An electron and a repulsive charge in a three-quarter ball: hypervirial bounds

In effective atomic units, H = −½∇² + 1/r acts in the 3D continuum region r < 1.5, 0 < φ < 3π/2, with ψ = 0 at r = 1.5 and ψ = 0 on the flat part of the boundary. The wave function is regular at r = 0. Use moments of the density to locate E, the second level with the angular factor (sin θ)^(2/3) sin(2φ/3), and its force on the wall at r = R = 1.5, meaning −∂E/∂R at fixed potential. Levels are counted within that sector.

Bounds, including intermediate ones, are rounded outwards (lower ones down, upper ones up). Gaps come from the printed numbers.

With r = 1.5x and e = 4.5E, u = r × (radial function) obeys −u″ + Qu = eu, where Q = (10/9)/x² + 3/x. Let ∫u² dx = 1 and w = u′(1)². For g(0) = 0, the commutator with g∂ + ∂g gives ⟨Dg⟩ = g(1)w, where Dg = ½g‴ + 2(e − Q)g′ − Q′g. So
  g = x: w = 2e − 3⟨1/x⟩
  g = x²: w = 4e⟨x⟩ − (20/9)⟨1/x⟩ − 9
  g = x³: w = 6e⟨x²⟩ − 13/9 − 15⟨x⟩
  g = x⁴: w = 8e⟨x³⟩ + (16/3)⟨x⟩ − 21⟨x²⟩
  g = x⁵: w = 10e⟨x⁴⟩ + (190/9)⟨x²⟩ − 27⟨x³⟩
  g = x⁶: w = 12e⟨x⁵⟩ + (440/9)⟨x³⟩ − 33⟨x⁴⟩
  g = x⁷: w = 14e⟨x⁶⟩ + (275/3)⟨x⁴⟩ − 39⟨x⁵⟩
  g = x⁸: w = 16e⟨x⁷⟩ + (1372/9)⟨x⁵⟩ − 45⟨x⁶⟩
If Dg > 0 inside and g(1) ≤ 0, the two sides have opposite signs, so no level has that e. Dg is linear in e, so checking two energies excludes all between. The windows below are placed knowing the levels, from local-energy bounds.

g = −x² + 8x³ − 130x⁴ + 517x⁵ − 826x⁶ + 587x⁷ − 155x⁸ has g(1) = 0 and
  x·Dg = e(−4x² + 48x³ − 1040x⁴ + 5170x⁵ − 9912x⁶ + 8218x⁷ − 2480x⁸) + 20/9 − (23/9)x − (2440/3)x² + (122800/9)x³ − (489071/9)x⁴ + (243199/3)x⁵ − (418697/9)x⁶ + 6975x⁷.
At e = 32 that is 20/9 − (23/9)x − (2824/3)x² + (136624/9)x³ − (788591/9)x⁴ + (739519/3)x⁵ − (3273353/9)x⁶ + 269951x⁷ − 79360x⁸, which stays above 0.88 on 0 < x < 1, coming closest near x = 0.08.
At e = 39 that is 20/9 − (23/9)x − (2908/3)x² + (139648/9)x³ − (854111/9)x⁴ + (848089/3)x⁵ − (3897809/9)x⁶ + 327477x⁷ − 96720x⁸, which stays above 0.67 on 0 < x < 1, coming closest near x = 0.09.
This excludes 32 ≤ e ≤ 39.

g = x − 12x² + 114x³ − 607x⁴ + 1572x⁵ − 2047x⁶ + 1300x⁷ − 321x⁸ has g(1) = 0 and
  x·Dg = e(2x − 48x² + 684x³ − 4856x⁴ + 15720x⁵ − 24564x⁶ + 18200x⁷ − 5136x⁸) + 71/3 − (170/3)x − (14842/3)x² + (137801/3)x³ − (1282676/9)x⁴ + (560153/3)x⁵ − (298904/3)x⁶ + 14445x⁷.
At e = 43 that is 71/3 + (88/3)x − (21034/3)x² + (226037/3)x³ − (3161948/9)x⁴ + (2588033/3)x⁵ − (3467660/3)x⁶ + 797045x⁷ − 220848x⁸, which stays above 0.34 on 0 < x < 1, coming closest near x = 0.16.
At e = 46 that is 71/3 + (106/3)x − (21466/3)x² + (232193/3)x³ − (3293060/9)x⁴ + (2729513/3)x⁵ − (3688736/3)x⁶ + 851645x⁷ − 236256x⁸, which stays above 0.023 on 0 < x < 1, coming closest near x = 0.38.
This excludes 43 ≤ e ≤ 46.

Local-energy bounds show that the second level is the only one between e = 46 and 89, with the next Δ ≈ 57.0 higher. For each degree of g, linear programs extend chains of excluded windows inwards from those two values until the steps become small, each aimed part of the way to the known level and checked exactly. On what is left, any g with g(1) = 1 puts w between the extremes of Dg.
degree | new windows | e ≥ | e ≤ | gap/Δ | w ≥ | w ≤ | seconds
4 | 0 | 46 | 89 | 0.75 | – | – | 0.04
6 | 0 | 46 | 89 | 0.75 | – | – | 0.06
8 | 1 | 47 | 89 | 0.74 | – | – | 0.09
10 | 2 | 56 | 89 | 0.58 | – | – | 0.1
12 | 16 | 59.4 | 61.1 | 0.030 | 111.5 | 114.7 | 0.6
14 | 12 | 60.00 | 60.19 | 0.0033 | 112.65 | 113.00 | 0.6
16 | 12 | 60.0766 | 60.0858 | 1.6e-4 | 112.796 | 112.815 | 0.7
The best of these give 13.3503 ≤ E ≤ 13.3524, and the force w/(2R³) = w/6.75 lies between 16.7105 and 16.7134.

The eigenfunction has e ≈ 60.1, ⟨1/x⟩ ≈ 2.452, ⟨x⟩ ≈ 0.5295 and ⟨x²⟩ ≈ 0.3390 (uncertified), so the first relation reads w ≈ 120.2 − 7.4 ≈ 113.